Casimir inequalities for the spin-(½, 2, 2) Heisenberg distorted diamond chain

Each cell n ∈ ℤ has spins aₙ, bₙ and cₙ of lengths ½, 2 and 2 (ħ = 1), and

H = Σₙ [2 (aₙ·bₙ + cₙ·aₙ₊₁) + 4 bₙ·cₙ + 3 (aₙ·cₙ + bₙ·aₙ₊₁)].

Bound the ground-state energy per cell, e, in exact rationals by adding angular momenta.

Bounds and percentage ranges are rounded outwards (lower ends down, upper ends up). The gap and percentages come from the printed bounds.

Averaged over n, let x = ⟨aₙ·bₙ + cₙ·aₙ₊₁⟩/2, y = ⟨bₙ·cₙ⟩ and z = ⟨aₙ·cₙ + bₙ·aₙ₊₁⟩/2, so that e = 4x + 4y + 6z. A block here is two groups of spins, with one coupling inside each and one between them. The pairs in a group of total length A add up to [A(A + 1) − Σs(s + 1)]/2, and groups of lengths A ≥ B have a scalar product in [−B(A + 1), AB]. A block's lowest level, averaged over its images under the lattice's symmetries, is a linear inequality on the means, and a linear program combines these.

Single bonds give x ≥ −3/2, y ≥ −6 and z ≥ −3/2, so e ≥ −6 − 24 − 9 = −39.

Blocks of three spins:
- (a₁ + b₁ + c₁)² ≥ 3/4 (spin ½ or more) puts its three pairs' sum at or above (3/4 − 3/4 − 2×6)/2, so x + y + z ≥ −6 (the last optimum had −9).
- a₂·(b₁ + c₂) ≥ −½×(4 + 1), so z ≥ −5/4 (was −3/2).
Then e = 4(x + y + z) + 2z ≥ −24 − 5/2 = −53/2 = −26.5. An optimal point is x = 1/4, y = −5, z = −5/4. Such blocks of four, five or six gain nothing in x, y and z alone.

All two-group blocks of up to six among seven consecutive spins (ordered a₁, b₁, c₁, a₂, …), with 12 unknowns, stay at −53/2.

From above, take products of blocks in which two groups at full length are coupled to their least total spin. The projection theorem gives the moments, and a bond between blocks has their product. Periods of 1, 2 and 3 cells were searched.
- Single spins, repeated every two cells: point a₁, b₁, c₂ up and c₁, a₂, b₂ down. Then x = 1, y = −4 and z = −1, so e ≤ −18.
- Pairs, repeated every cell: couple b₁ with c₁ to a singlet, so that ⟨b₁·c₁⟩ = −6; point a₁ up. Then x = 0, y = −6 and z = 0, so e ≤ −24.
- Up to five spins, repeated every two cells: couple a₁ + b₁ (spin 5/2) with c₁ + a₂ (spin 5/2) to a singlet, so that, for example, ⟨a₁·a₂⟩ = −7/20, ⟨b₁·c₁⟩ = −28/5 and ⟨a₁·c₁⟩ = −7/5; couple b₂ with c₂ to a singlet, so that ⟨b₂·c₂⟩ = −6. Then x = (2×1 + 2×0)/4 = 1/2, y = (−28/5 − 6)/2 = −29/5 and z = (−2×7/5 + 2×0)/4 = −7/10, so e ≤ −127/5 = −25.4.

Numerically, locally translation-invariant density matrices on 7 spins certify e ≥ −26.013 (2 s for the best cluster tried), and a matrix-product state of bond dimension 32 certifies e ≤ −25.879 (3 s). The gap between the rational bounds −53/2 and −127/5 is 1.10, about 4.3% of |e| ≈ 25.879. By the numerical bounds, the rational lower bound's own error is 44 to 57% of that gap.

The matrix-product state has x = 0.722, y = −5.657 and z = −1.023 (uncertified). Its excess over −53/2 is the sum of each inequality's slack times its multiplier:

inequality | slack | multiplier | product
x + y + z ≥ −6 | 0.042 | 4 | 0.168
z ≥ −5/4 | 0.227 | 2 | 0.454

These products, from the rounded means, add up to 0.622.

With coupling J on the z bonds, e = 4x + 4y + 2Jz. Other blocks then matter too:
- b₁·(a₁ + c₁) ≥ −2×(5/2 + 1), so x + y ≥ −7.

J | optimal x, y, z | e ≥
0 to 2 | −5/4, −23/4, 1 | −28 + 2J
2 to 16 | 1/4, −5, −5/4 | −19 − (5/2)J